The best order of 4 unequal parallel dipoles in a linear harmonic trap

4 classical particles move on the x axis: 1 of kind A (moment q = 2, trap energy x²), 2 of kind B (moment q = 3, trap energy 1.5x²) and 1 of kind C (moment q = 4, trap energy 2x²). A pair at distance r adds qq′/r³. Find the order in the ground state, and enclose its energy E₀.

Bounds, including the cost of other orders, are rounded outwards (lower ones down, upper ones up), and the closest rival's energy down and its slack up. Percentages come from the printed bounds.

Clusters first. Write each trap energy as kx²/2. The k total 12, so Lagrange's identity bounds the trap energy below by Σ_pairs kk′r²/24, and each pair can be minimized alone.
pair | number | energy | best r | minimum
AB | 2 | (1/4)r² + 6/r³ | 2.048 | 1.7471
AC | 1 | (1/3)r² + 8/r³ | 2.048 | 2.3294
BB | 1 | (3/8)r² + 9/r³ | 2.048 | 2.6206
BC | 2 | (1/2)r² + 12/r³ | 2.048 | 3.4941
So E₀ ≥ 15.43. The sum of a triple's three such pair energies has the minimum (certified as below) ABB 7.887 (×1), ACB 9.471 (×2), BCB 12.334 (×1). Each pair lies in 2 triples, and dividing the total by 2 gives E₀ ≥ 19.58.

In a fixed order each pair energy is convex in x′ − x, so it lies above its tangent at trial positions, a constant force 3qq′/r⁴. The particles then decouple. With G the net force on one from the others, minimizing kx²/2 − Gx gives E ≥ E_trial − Σ (kx − G)²/(2k) for that whole order. Take ABCB at −2.44, −1.03, 0.46, 2.04. For each later particle, a row gives the distance, the pair energy and the force on that particle.
A₁ | 1.41, 2.1404, 4.554 | 2.9, 0.328, 0.339 | 4.48, 0.0667, 0.045
B₂ | 1.49, 3.6276, 7.304 | 3.07, 0.311, 0.304
C₃ | 1.58, 3.0424, 5.777
particle | G | kx | slack
A₁ | −4.938 | −4.88 | 0.00084
B₂ | −3.054 | −3.09 | 0.00022
C₃ | 1.866 | 1.84 | 8.5×10⁻⁵
B₄ | 6.126 | 6.12 | 6.0×10⁻⁶
The rows' pair energies sum to 2.5351 + 3.9386 + 3.0424, and the trap adds 14.2106. The minimum for ABCB is therefore in [23.7255, 23.7268].

trial for ABCB | lower | upper | gap/E₀
equal spacing 1.5 from −2.45, matched to the equilibrium | 22.6 | 23.9 | 5.5%
equilibrium rounded to 0.1 | 23.04 | 23.79 | 3.2%
equilibrium rounded to 0.01 | 23.7255 | 23.7268 | 0.0055%
equilibrium rounded to 0.001 | 23.7265867 | 23.7265898 | 1.3×10⁻⁵%
Measured from the final upper bound, the cluster bounds leave 35% and 17%.

The closest rival, ACBB, taken at −2.38, −0.86, 0.63, 2.1, has the unbalanced forces −8×10⁻⁵, 0.163, −0.149, −0.004, so it can't go below its energy less its slack, 23.842 − 0.008 = 23.834. Certifying all 6 orders (up to reflection) at their equilibria, in interval arithmetic, took under 0.01 s.
rank | order | spacings | E, at least
1 | ABCB | 1.41, 1.49, 1.58 | 23.7265892
2 | ACBB | 1.52, 1.48, 1.47 | 23.841
3 | ABBC | 1.41, 1.38, 1.52 | 24.559
4 | BACB | 1.33, 1.35, 1.57 | 24.662
5 | BABC | 1.32, 1.25, 1.51 | 25.55
6 | BBAC | 1.45, 1.25, 1.37 | 25.62
The first equilibrium's energy is at most 23.7265893. So 23.7265892 ≤ E₀ ≤ 23.7265893, and the ground state is ABCB. Any inequivalent order costs at least 0.11 more, about 0.46% of E₀.